Temple and Schur bounds for Fe₄ as a butterfly

All 4 sites are Fe³⁺ (s = 5/2). H = Σ J Sᵢ·Sⱼ over 5 bonds (model values, cm⁻¹):
J = 44 on 2–3
J = 40 on 1–3, 1–4, 2–4
J = 20 on 1–2
Bound E(S), the lowest energy of total spin S, and find the ground state's spin.

Bounds are rounded outwards (lower ones down, upper ones up), and the squared elements w and the terms of Schur's sum are rounded up. Errors and differences come from the printed numbers.

With S(…) summing spins, H is H₀ = 20 S₁·S₂ + 40 S(1,2)·S(3,4) plus V = 4 S₂·S₃. If S(1,2) and S(3,4) have spins a and b, H₀ has Kambe's levels ε = −10 a(a+1) − 20 b(b+1) + 20 S(S+1) − 175. Also 4 S₂·S₃ ≥ −4×(5/2)×(5/2 + 1) = −35.

By Weyl, a sector's nth level is at least its nth ε − 35; ρ is this bound for n = 2. Its first Kambe state has ⟨H⟩ = η ≥ E, where each bond of V adds J × projection factors × the dot product of the groups it joins. V's squared elements w to other states follow from 6j symbols, and only nonzero ones are listed. Temple gives E ≥ η − Σw/(ρ − η) if η < ρ. The Schur complement gives E ≥ L if L < ρ and Σ w/(ε − 35 − L) ≤ η − L.

S = 0, 6 multiplets: (a, b) = (5, 5) at ε = −1075, (4, 4) at −775, (3, 3) at −535, (2, 2) at −355, …
  η = −1075 + 4×(1/2)×(1/2)×(−30) = −1105, and ρ = −810.
  To (4, 4) at −775: w = 4²×275/144 < 30.5556
  Temple: E ≥ −1105 − 30.5556/295 ≥ −1105.1036.
  Schur: L = −1105.1036 works, as 30.5556/295.1036 ≤ 0.103542 ≤ 0.1036.

S = 1, 15 multiplets: (a, b) = (5, 5) at ε = −1035, (4, 5) at −935, (5, 4) at −835, (4, 4) at −735, …
  η = −1035 + 4×(1/2)×(1/2)×(−29) = −1064, and ρ = −970.
  To (4, 5) at −935: w = 4²×3/8 = 6
  To (5, 4) at −835: w = 4²×3/8 = 6
  To (4, 4) at −735: w = 4²×11/6 < 29.34
  Temple: E ≥ −1064 − 41.34/94 ≥ −1064.4398.
  Schur: L = −1064.1944 works, as 6/94.1944 + 6/194.1944 + 29.34/294.1944 ≤ 0.0637 + 0.0309 + 0.09973 = 0.19433 ≤ 0.1944.

Diagonalization certifies −1105.098593 ≤ E(0) ≤ −1105.098592. Errors from that upper end, relative to η − E ≈ −1105 + 1105.098592 = 0.098592, with Schur and Ritz keeping the lowest Kambe states exactly:
  Weyl: ≥ −1110 (4971%)
  Temple: ≥ −1105.1036 (5.1%)
  1 state: ≥ −1105.1036 (5.1%), ≤ −1105 (100%)
  2 states: ≥ −1105.098596 (<0.01%), ≤ −1105.098534 (0.059%)
With the true second level, about −795.311, in place of ρ, Temple's formula would give −1105 − 30.5556/309.689 ≈ −1105.098665, an error of 0.074%.

For other spins Weyl gives E(2) ≥ −990 from (5, 5), E(3) ≥ −870 from (5, 5), E(4) ≥ −710 from (5, 5), and no less for the rest. So S = 0 is lowest, by between −1064.1944 + 1105.098592 = 40.904192 and −1064 + 1105.098593 = 41.098593 cm⁻¹.